First stop band of a dielectric stack of six layers

An infinite stack of period 1 has thicknesses d = 0.45, 0.05, 0.25, 0.05, 0.15 and 0.05 and permittivities ε = 3, 6, 16, 6, 2 and 4. Let ν be the period over the vacuum wavelength, and λ = (2πν)². At normal incidence −(p u′)′ = λ w u, with p = 1 and w = ε. Bound the edges ν₁ and ν₂ of the first gap.

Bounds are rounded outwards (lower ones down, upper ones up). Percentages come from the printed numbers, and those after “at least” are rounded down.

The edges are the two lowest antiperiodic eigenvalues λⱼ = 1/xⱼ, and by Hadamard's theorem the period's transfer matrix has (2 + tr T)/4 = Π(1 − λxⱼ). A layer with r = d/p, m = wd and φ² = λrm multiplies (u, pu′) by [[cos φ, r sin φ/φ], [−λm sin φ/φ, cos φ]]. The running product T is a power series with exact rational coefficients, shown here cut short and rounded:

through layer | r | m | T₁₁ | T₁₂ | T₂₁ | T₂₂
1 | 0.45 | 1.35 | 1 − 0.30375λ + 0.015377λ² | 0.45 − 0.0455625λ | −1.35λ + 0.13669λ² | 1 − 0.30375λ + 0.015377λ²
2 | 0.05 | 0.3 | 1 − 0.37875λ + 0.024668λ² | 0.5 − 0.06425λ | −1.65λ + 0.23869λ² | 1 − 0.44625λ + 0.031671λ²
3 | 0.25 | 4 | 1 − 1.2913λ + 0.38413λ² | 0.75 − 0.46748λ | −5.65λ + 3.2454λ² | 1 − 2.9463λ + 0.88680λ²
4 | 0.05 | 0.3 | 1 − 1.5813λ + 0.55680λ² | 0.8 − 0.62054λ | −5.95λ + 3.6759λ² | 1 − 3.1788λ + 1.0497λ²
5 | 0.15 | 0.3 | 1 − 2.4963λ + 1.1505λ² | 0.95 − 1.1165λ | −6.25λ + 4.2864λ² | 1 − 3.4413λ + 1.3093λ²
6 | 0.05 | 0.2 | 1 − 2.8138λ + 1.3779λ² | 1 − 1.2934λ | −6.45λ + 4.8172λ² | 1 − 3.6363λ + 1.5501λ²

The full, unrounded product has
(2 + tr T)/4 ≈ 1 − 1.6125 λ + 0.7319895 λ² − 0.1326848 λ³ + 0.01288016 λ⁴ − 0.0007780617 λ⁵ + …

The xⱼ are the Green's operator's eigenvalues, all positive, and Newton's identities give its traces sₙ = Σ xⱼⁿ:
s₁ = Σr Σm/4 = 1×6.45/4 = 1.6125
s₂ ≈ 1.6125 s₁ − 0.7319895 × 2 ≈ 1.136177
s₃ ≈ 1.6125 s₂ − 0.7319895 s₁ + 0.1326848 × 3 ≈ 1.049807
s₄ ≈ 1.6125 s₃ − 0.7319895 s₂ + 0.1326848 s₁ − 0.01288016 × 4 ≈ 1.023578
s₅ ≈ 1.6125 s₄ − 0.7319895 s₃ + 0.1326848 s₂ − 0.01288016 s₁ + 0.0007780617 × 5 ≈ 1.015946

Since x₁ ≤ s₁, ν₁ ≥ 0.125 (Lyapunov, Krein). The ratio sₙ/sₙ₋₁ bounds x₁ from below, being a weighted mean of the xⱼ. Likewise the roots of (s₃ − xs₂)(s₅ − xs₄) = (s₄ − xs₃)² are Ritz values, and bound x₁ and x₂ from below. From these s₂ to s₅, x² − 1.30990x + 0.309430 ≈ 0, so x₁ ≥ 1.0006 and x₂ ≥ 0.309. Each leaves less of s₅ for the other: x₁⁵ + x₂⁵ ≤ s₅, with x₂ ≤ x₁, gives x₁ ≤ 1.0027 and x₂ ≤ 0.420. The exact traces confirm all four. Without rounding, in terms of ν = 1/(2π√x), and ending at other traces, against a true gap of about 0.110065 (uncertified, from the roots of 2 + tr T):

last trace | ν₁ | ν₂ | share of the gap proved
1 | ≥ 0.125 | ≥ 0.177 | none
2 | [0.154, 0.190] | ≥ 0.183 | none
3 | [0.1578, 0.1656] | ≥ 0.199 | 30.3%
4 | [0.1587, 0.1604] | [0.217, 0.406] | 51.4%
5 | [0.15894, 0.15911] | [0.246, 0.287] | 78.9%
6 | [0.158982, 0.158994] | [0.2629, 0.2720] | 94.4%
7 | [0.1589854, 0.1589862] | [0.2677, 0.2696] | 98.8%
8 | [0.1589856, 0.1589858] | [0.26879, 0.26916] | 99.8%
9 | [0.1589856, 0.1589857] | [0.269000, 0.269072] | 99.95%

Nine traces take 19 ms and forbid 0.1589857 < ν < 0.269000, a band 51% as wide as its central frequency. By their upper bounds, the two edges supply at least 62% and 21% of s₁, and 95% and 4.0% of s₃. The travel time is Σ√(rm) ≈ 0.779 + 0.122 + 1.00 + 0.122 + 0.212 + 0.100, so Bragg's condition gives ν ≈ 0.214, inside the gap.